A particle in a convex pentagon

The vertices are A(0, 0), B(5, 0), C(6, 1), D(4, 2) and E(1, 2). Bound the lowest eigenvalue λ of the continuum −∇² with hard walls.

Bounds are rounded outwards (lower ones down, upper ones up), and mean energies are rounded up. Gaps and errors come from the printed bounds.

Each side has a linear function d that vanishes on it, and a point's distance from it is d/|∇d|.

side | function | length | value at (3, 1) | length/distance
AB | d₁ = y | 5 | 1 | 5
BC | d₂ = y + 5 − x | √2 | 3 | 2/3
CD | d₃ = 8 − x − 2y | √5 | 3 | 5/3
DE | d₄ = 2 − y | 3 | 1 | 3
EA | d₅ = 2x − y | √5 | 5 | 1

The area is S = 9.5, the perimeter P = 13.886, and the last column adds up to Q = 11.333. As d₁ + d₄ = 2, the inradius is R ≤ 2/(1 + 1) ≤ 1.000. With j = 2.4048255… the first zero of J₀, the classical inequalities for convex regions give:

name | inequality | bound
Hersch | λ ≥ (π/2R)² | 2.467
Makai | λ ≥ (πP/4S)² | 1.317
Faber–Krahn | λ ≥ πj²/S | 1.912
Pólya–Szegő | λ ≤ j²Q/2S | 3.450
Pólya | λ ≤ (πP/2S)² | 5.272

Next, |∇ψ|² = (∂yψ)² + (∂xψ)². The longest chords in these directions are 2×(0, 1) (between E and (1, 0)) and (11/2)×(1, 0) (between C and (1/2, 1)). On a chord t×v, the squared derivative along v costs at least π²/t², so λ ≥ π²(1/4 + 4/121) ≥ 2.793.

Barta's bound is the infimum of −∇²φ/φ for a positive φ. With φ = d₁ d₃^0.1 d₄^0.9 d₅^0.3 that ratio is

0.45/d₃² + 0.09/d₄² + 1.05/d₅² + 0.4/(d₁d₃) + 1.8/(d₁d₄) + 0.6/(d₁d₅) − 0.36/(d₃d₄) − 0.54/(d₄d₅).

Exact Bernstein coefficients on 22 triangles show it to be at least 1.99. At (2.9, 1.1), where d = (1.1, 3.2, 2.9, 0.9, 4.7), it is 2.006. This bound is below Hersch's.

Crouzeix–Raviart elements prove λ₂ ≥ 4.35, so Temple's bound is mean − variance/(4.35 − mean). The trial states are d₁d₂d₃d₄d₅ times a polynomial. The mean energy and variance below belong to the polynomial that is best for Temple, and Rayleigh's upper bound has its own.

degree | terms | mean | variance | Temple | Rayleigh | gap/Rayleigh | time
0 | 1 | 3.454 | 6.69 | no bound | 3.454 | – | 6 ms
1 | 3 | 3.051 | 2.144 | 1.400 | 3.035 | 54% | 7 ms
2 | 6 | 3.154 | 1.1825 | 2.165 | 2.999 | 28% | 9 ms
4 | 15 | 3.314 | 0.669 | 2.668 | 2.978 | 10% | 20 ms
6 | 28 | 3.327 | 0.5696 | 2.770 | 2.971 | 6.8% | 20 ms
8 | 45 | 3.3471 | 0.504 | 2.844 | 2.9680 | 4.2% | 30 ms

Lehmann–Goerisch with 581 quintic finite-element functions gives 2.965969 ≤ λ ≤ 2.965973. Measured from the latter, Temple's error at degree 8 is about 60 times Rayleigh's. At D, with 153.4°, ψ grows as r^1.17, but these polynomials as r².